Order of two Bloch levels at k = (0, 1) in a centred rectangular lattice with plane group c2mm

A particle in the infinite continuum has H = −∇² + V, with

V = 0.8 C₁ + 0.4 C₂
C₁ = cos x cos y
C₂ = cos 2x cos 2y

The coordinates are the phases bᵢ·r of the conventional cell's reciprocal basis, so ∇² = ∂x² + 0.5∂y², with energies in units of ħ²b₁²/2m. Reciprocal vectors G = (h, j) have integer entries with h + j even, and |G|² = h² + 0.5j².

At Bloch vector k = (0, 1), sector A is even under (x, y) → (−x, y) and (x, −y). Sector B is even under (−x, y), and odd under (x, −y). Bound their lowest levels, E_A and E_B, and Δ = E_B − E_A.

Bounds are rounded outwards (lower ones down, upper ones up). Percentages and bounds on Δ come from the printed numbers.

Term by term V ≥ −(0.8×1 + 0.4×1) = −1.2, and subdividing the cell proves V ≥ v = −0.601.

Sector A has symmetrized waves of kinetic energy 0.5, 1, 3, …, of which six are needed.

function | kinetic energy t | mean square
f₁ = cos y | 0.5 | 1/2
f₂ = cos x | 1 | 1/2
f₃ = cos x cos 2y | 3 | 1/4
f₄ = cos 2x cos y | 4.5 | 1/4
f₅ = cos 2x cos 3y | 8.5 | 1/4
f₆ = cos 3x cos 2y | 11 | 1/4

C₁f₁ = (1/2) f₂ + (1/2) f₃
C₂f₁ = (1/2) f₄ + (1/2) f₅
Vf₁ = 0.4 f₂ + 0.4 f₃ + 0.2 f₄ + 0.2 f₅
C₁f₂ = (1/2) f₁ + (1/2) f₄
C₂f₂ = (1/2) f₃ + (1/2) f₆
Vf₂ = 0.4 f₁ + 0.2 f₃ + 0.4 f₄ + 0.2 f₆

So f₁ has energy θ = 0.5, and squared couplings (after normalization) w₂ = 0.4² = 0.16, w₃ = 0.4²/2 = 0.08, w₄ = 0.2²/2 = 0.02 and w₅ = 0.2²/2 = 0.02. Orthogonal to f₁ and f₂, H ≥ t + v ≥ 3 − 0.601 = 2.399. So E = 0.26 is a lower bound if the Schur complement of H − E on f₁ and f₂ is nonnegative. Each other function lowers that by at most the product of its couplings over t + v − E, which leaves 1/2 × [[a, b], [b, c]], with
a = 0.24 − 0.08/2.139 − 0.02/3.639 − 0.02/7.639 ≥ 0.1944
c = 0.74 − 0.02/2.139 − 0.08/3.639 − 0.02/10.139 ≥ 0.7066
|b| = |0.4 − 0.04/2.139 − 0.04/3.639| ≤ 0.3704
As a > 0 and ac ≥ b², E_A ≥ 0.26. From above, f₁ + u f₂ has energy (0.5 + 0.8 u + u²)/(1 + u²), and u = −0.55 gives E_A ≤ 0.279.

Sector B starts at t = 0.5, 3, 4.5, …, of which seven are needed.

function | t | mean square
g₁ = sin y | 0.5 | 1/2
g₂ = cos x sin 2y | 3 | 1/4
g₃ = cos 2x sin y | 4.5 | 1/4
g₄ = sin 3y | 4.5 | 1/2
g₅ = cos 2x sin 3y | 8.5 | 1/4
g₆ = cos x sin 4y | 9 | 1/4
g₇ = cos 3x sin 4y | 17 | 1/4

C₁g₁ = (1/2) g₂
C₂g₁ = −(1/2) g₃ + (1/2) g₅
Vg₁ = 0.4 g₂ − 0.2 g₃ + 0.2 g₅
C₁g₂ = (1/4) g₁ + (1/4) g₃ + (1/4) g₄ + (1/4) g₅
C₂g₂ = (1/4) g₆ + (1/4) g₇
Vg₂ = 0.2 g₁ + 0.2 g₃ + 0.2 g₄ + 0.2 g₅ + 0.1 g₆ + 0.1 g₇

Here θ = 0.5, and w₂ = 0.4²/2 = 0.08, w₃ = 0.2²/2 = 0.02 and w₅ = 0.2²/2 = 0.02. Keeping g₁ and g₂, with E = 0.4584 below 4.5 − 0.601:
a = 0.0416 − 0.02/3.4406 − 0.02/7.4406 ≥ 0.03309
c = 1.2708 − 0.06/3.4406 − 0.02/7.4406 − 0.005/7.9406 − 0.005/15.9406 ≥ 1.24972
|b| = |0.2 + 0.02/3.4406 − 0.02/7.4406| ≤ 0.20313
As a > 0 and ac ≥ b², E_B ≥ 0.4584. From above, g₁ + u g₂ has energy (0.5 + 0.4 u + 1.5 u²)/(1 + 0.5 u²), and u = −0.16 gives E_B ≤ 0.4685.

So far 0.1794 ≤ Δ ≤ 0.2085, which already puts A lower. Now let P project on a sector's n functions of least kinetic energy, listed above or not. Ritz's upper bound ignores the rest. Schur's lower bound keeps the couplings to them, but lowers V to −0.601 among them. Aronszajn's lowers W = V + 0.601 ≥ 0 to WP(PWP)⁻¹PW, and also bounds the second level, which Temple's inequality needs.

sector | n | Ritz (upper) | Schur | Aronszajn | Temple | (upper − best lower)/splitting | time
A | 1 | 0.50 | 0.02 | 0.16 | −0.18 | 174% | 3 ms
A | 3 | 0.2663 | 0.2639 | 0.2640 | 0.2463 | 1.2% | 3 ms
A | 8 | 0.26459 | 0.26412 | 0.26413 | 0.25932 | 0.24% | 3 ms
A | 19 | 0.26415233 | 0.26415225 | 0.26415225 | 0.26415012 | 4.1×10⁻⁵% | 4 ms
B | 1 | 0.500 | 0.450 | 0.454 | 0.441 | 24% | 3 ms
B | 4 | 0.4617 | 0.4597 | 0.4597 | 0.4559 | 1.0% | 3 ms
B | 10 | 0.459901 | 0.459886 | 0.459886 | 0.459811 | 0.0077% | 3 ms
B | 24 | 0.45988712 | 0.45988711 | 0.45988711 | 0.45988710 | 5.1×10⁻⁶% | 4 ms

Hence 0.19573478 ≤ Δ ≤ 0.19573487, and A is lower. Among all the levels at this k (uncertified), E_A is band 1 and E_B is band 2.

First-order perturbation theory gives Δ = 0, missing the splitting. Second order gives 0.5 − 0.16/0.5 − 0.08/2.5 − 0.02/4 − 0.02/8 ≈ 0.14050 for A, which is provably too low, by about 63% of |Δ|. For B it gives 0.5 − 0.08/2.5 − 0.02/4 − 0.02/8 ≈ 0.46050, which is provably too high, by about 0.31% of |Δ|.

Against E_B ≈ 0.459887111 (from a more precise calculation), at n = 10 the Ritz value, 0.459900345, is 0.000013234 too high and the Schur bound, 0.459886674, is 0.000000437 too low. The omitted part of the state has mean kinetic energy 17.2 and mean potential −0.07 (uncertified), where the bound assumes −0.601. Giving every omitted function the least of their kinetic energies, 17, makes the Schur bound 0.459886444, which multiplies its error by 1.5. Using the floor −1.2 instead makes the Schur bound 0.459886147, which multiplies its error by 2.2.